A Lovász matrix for six Majorana fermions with seven couplings

The γᵢ are Hermitian, with γᵢγⱼ + γⱼγᵢ = 2δᵢⱼ, and act on 8 states, of both fermion parities. A string is a Hermitian product such as iγ₁γ₂, and squares to 1. Enclose the lowest eigenvalue E₀ of
  (a) H = −2iγ₃γ₅ + 2iγ₄γ₆ − 2γ₁γ₂γ₃γ₆ − 2γ₁γ₂γ₅γ₆ + γ₂γ₃γ₄γ₅ + γ₂γ₃γ₄γ₆ + 2γ₂γ₃γ₅γ₆
  (b) H = −2iγ₃γ₅ + 2iγ₄γ₆ − γ₁γ₂γ₃γ₆ + γ₁γ₂γ₅γ₆ + 2γ₂γ₃γ₄γ₅ − γ₂γ₃γ₄γ₆ − 2γ₂γ₃γ₅γ₆

Bounds are rounded outwards (lower ones down, upper ones up). Percentages come from the rounded numbers as printed.

(a) These terms anticommute:
  iγ₃γ₅ with γ₁γ₂γ₃γ₆, γ₁γ₂γ₅γ₆, γ₂γ₃γ₄γ₆
  iγ₄γ₆ with γ₁γ₂γ₃γ₆, γ₁γ₂γ₅γ₆, γ₂γ₃γ₄γ₅, γ₂γ₃γ₅γ₆
  γ₁γ₂γ₃γ₆ with γ₁γ₂γ₅γ₆, γ₂γ₃γ₄γ₆, γ₂γ₃γ₅γ₆
  γ₁γ₂γ₅γ₆ with γ₂γ₃γ₅γ₆
  γ₂γ₃γ₄γ₅ with γ₂γ₃γ₄γ₆, γ₂γ₃γ₅γ₆
  γ₂γ₃γ₄γ₆ with γ₂γ₃γ₅γ₆
On any set of mutually anticommuting strings P, Σ⟨P⟩² ≤ 1, because the operator Σ⟨P⟩P has the mean Σ⟨P⟩² and squares to that same number. These inequalities can be added with weights. The weighted sets
  4 × {iγ₃γ₅, γ₁γ₂γ₃γ₆, γ₂γ₃γ₄γ₆}
  3 × {iγ₃γ₅, γ₁γ₂γ₃γ₆, γ₁γ₂γ₅γ₆}
  1 × {γ₂γ₃γ₄γ₅, γ₂γ₃γ₄γ₆, γ₂γ₃γ₅γ₆}
  3 × {iγ₄γ₆, γ₂γ₃γ₄γ₅, γ₂γ₃γ₅γ₆}
  7 × {iγ₄γ₆, γ₁γ₂γ₃γ₆, γ₁γ₂γ₅γ₆, γ₂γ₃γ₅γ₆}
add up to 7⟨iγ₃γ₅⟩² + 10⟨iγ₄γ₆⟩² + 14⟨γ₁γ₂γ₃γ₆⟩² + 10⟨γ₁γ₂γ₅γ₆⟩² + 4⟨γ₂γ₃γ₄γ₅⟩² + 5⟨γ₂γ₃γ₄γ₆⟩² + 11⟨γ₂γ₃γ₅γ₆⟩² ≤ 18. By Cauchy–Schwarz, with each squared coupling divided by its coefficient in that sum,
  ⟨H⟩² ≤ 18·(4/7 + 4/10 + 4/14 + 4/10 + 1/4 + 1/5 + 4/11) = 6849/154,
so E₀ ≥ −6.6689.

The strings iγ₃γ₅, γ₁γ₂γ₅γ₆, iγ₄γ₆, γ₂γ₃γ₄γ₅, γ₂γ₃γ₄γ₆ form an odd cycle in which only neighbours anticommute, so such sets need not be optimal. Write H = Σ hₖPₖ, in the order of H's terms. For a real symmetric N ⪰ 0, the operator Σ NₖₗPₖPₗ is a sum of squares, and the entries of anticommuting pairs drop out of it. With Nₖₗ = −4hₖhₗ for commuting pairs, take N =
  [23, 16, 5, −2, 8, −8, 16]
  [16, 13, 2, −4, 3, −8, 11]
  [5, 2, 6, 6, 8, 3, 4]
  [−2, −4, 6, 10, 8, 8, −1]
  [8, 3, 8, 8, 12, 4, 6]
  [−8, −8, 3, 8, 4, 9, −5]
  [16, 11, 4, −1, 6, −5, 12]
It is positive semidefinite, since
  xᵀNx = (1/6)(5x₁ + 2x₂ + 6x₃ + 6x₄ + 8x₅ + 3x₆ + 4x₇)² + (1/12)(4x₁ + x₂ + 4x₅ + 2x₇)² + (1/4)(−7x₁ − 6x₂ + 4x₄ + 5x₆ − 5x₇)² + (1/20)(−7x₁ − 6x₂ + 5x₆ − 3x₇)² + (1/70)(14x₁ + 7x₂ + 11x₇)² + (3/4)x₂² + (4/7)x₇².
All cross terms cancel in 4H² + Σ NₖₗPₖPₗ = 4·22 + 85. So H² ≤ 173/4 and E₀ ≥ −√173/2 ≥ −6.5765.

For an upper bound, start from the uniform mixture with iγ₃γ₅ = 1, iγ₄γ₆ = −1. With c = cos θ and s = sin θ, U = exp(iθG/2) has U†PU = cP + i·sPG if P anticommutes with G. Apply U in turn for
  G = γ₂γ₃γ₄γ₅, c₁ = 21/29, s₁ = 20/29
  G = γ₁γ₂γ₅γ₆, c₂ = 12/13, s₂ = 5/13
  G = γ₁γ₂γ₄γ₅, c₃ = 15/17, s₃ = −8/17
  G = γ₂γ₃γ₅γ₆, c₄ = 24/25, s₄ = −7/25
Only products of the fixed strings have nonzero means in the starting state, so ⟨iγ₃γ₅⟩ = c₂c₃ = 180/221, ⟨iγ₄γ₆⟩ = −c₁c₂c₃c₄ + s₁s₂s₃s₄ = −17024/32045, ⟨γ₁γ₂γ₃γ₆⟩ = s₂c₄ = 24/65, ⟨γ₁γ₂γ₅γ₆⟩ = −c₁c₂s₃c₄ − s₁s₂c₃s₄ = 58884/160225, ⟨γ₂γ₃γ₄γ₅⟩ = s₁s₂s₃c₄ + c₁c₂c₃s₄ = −9132/32045, ⟨γ₂γ₃γ₄γ₆⟩ = 0, ⟨γ₂γ₃γ₅γ₆⟩ = −s₁c₂ = −240/377. This gives ⟨H⟩ = −2·(180/221) + 2·(−17024/32045) − 2·(24/65) − 2·(58884/160225) − 9132/32045 + 2·(−240/377) ≤ −5.7231.

Hence −6.5765 ≤ E₀ ≤ −5.7231, a gap of 15% of the trial energy's depth below the spectrum's mean (at 0). Numerically (uncertified) E₀ ≈ −6.1231, so the lower bound has 53% of the slack.

(b) The weighted sets
  4 × {iγ₃γ₅, γ₁γ₂γ₃γ₆, γ₂γ₃γ₄γ₆}
  3 × {iγ₃γ₅, γ₁γ₂γ₃γ₆, γ₁γ₂γ₅γ₆}
  1 × {γ₂γ₃γ₄γ₅, γ₂γ₃γ₄γ₆, γ₂γ₃γ₅γ₆}
  8 × {iγ₄γ₆, γ₂γ₃γ₄γ₅, γ₂γ₃γ₅γ₆}
  2 × {iγ₄γ₆, γ₁γ₂γ₃γ₆, γ₁γ₂γ₅γ₆, γ₂γ₃γ₅γ₆}
add up to 7⟨iγ₃γ₅⟩² + 10⟨iγ₄γ₆⟩² + 9⟨γ₁γ₂γ₃γ₆⟩² + 5⟨γ₁γ₂γ₅γ₆⟩² + 9⟨γ₂γ₃γ₄γ₅⟩² + 5⟨γ₂γ₃γ₄γ₆⟩² + 11⟨γ₂γ₃γ₅γ₆⟩² ≤ 18. By Cauchy–Schwarz,
  ⟨H⟩² ≤ 18·(4/7 + 4/10 + 1/9 + 1/5 + 4/9 + 1/5 + 4/11) = 15874/385,
so E₀ ≥ −6.4212.

With Nₖₗ = −5hₖhₗ for commuting pairs, take N =
  [30, 20, 11, −6, 20, 9, −20]
  [20, 16, 6, 0, 10, 10, −13]
  [11, 6, 6, −5, 10, 0, −7]
  [−6, 0, −5, 9, −10, 5, 4]
  [20, 10, 10, −10, 19, 0, −13]
  [9, 10, 0, 5, 0, 10, −6]
  [−20, −13, −7, 4, −13, −6, 14]
It is positive semidefinite, since
  xᵀNx = (1/10)(9x₁ + 10x₂ + 5x₄ + 10x₆ − 6x₇)² + (1/6)(11x₁ + 6x₂ + 6x₃ − 5x₄ + 10x₅ − 7x₇)² + (1/21)(5x₁ − 5x₄ + 7x₅ − 4x₇)² + (1/224)(−2x₁ + 16x₄ + 3x₇)² + (21/160)(2x₁ − 3x₇)² + (1/4)x₇².
All cross terms cancel in 5H² + Σ NₖₗPₖPₗ = 5·19 + 104. So H² ≤ 199/5 and E₀ ≥ −6.3088.

For an upper bound, start from the uniform mixture with iγ₃γ₅ = 1, iγ₂γ₆ = −1. Apply U in turn for
  G = iγ₄γ₆, c₁ = 21/29, s₁ = −20/29
  G = γ₂γ₃γ₄γ₅, c₂ = 21/29, s₂ = 20/29
  G = γ₁γ₂γ₃γ₆, c₃ = 24/25, s₃ = 7/25
  G = γ₁γ₂γ₅γ₆, c₄ = 24/25, s₄ = 7/25
Then ⟨iγ₃γ₅⟩ = c₃c₄ = 576/625, ⟨iγ₄γ₆⟩ = −c₁s₂c₃c₄ = −48384/105125, ⟨γ₁γ₂γ₃γ₆⟩ = c₃s₄ = 168/625, ⟨γ₁γ₂γ₅γ₆⟩ = −s₃ = −7/25, ⟨γ₂γ₃γ₄γ₅⟩ = s₁ = −20/29, ⟨γ₂γ₃γ₄γ₆⟩ = 0, ⟨γ₂γ₃γ₅γ₆⟩ = c₁c₂c₃c₄ = 254016/525625. This gives ⟨H⟩ = −2·(576/625) + 2·(−48384/105125) − 168/625 − 7/25 + 2·(−20/29) − 2·(254016/525625) ≤ −5.6583.

Hence −6.3088 ≤ E₀ ≤ −5.6583, a gap of 11% of the trial energy's depth below the spectrum's mean (at 0). Numerically E₀ ≈ −5.8839, so the lower bound has 65% of the slack.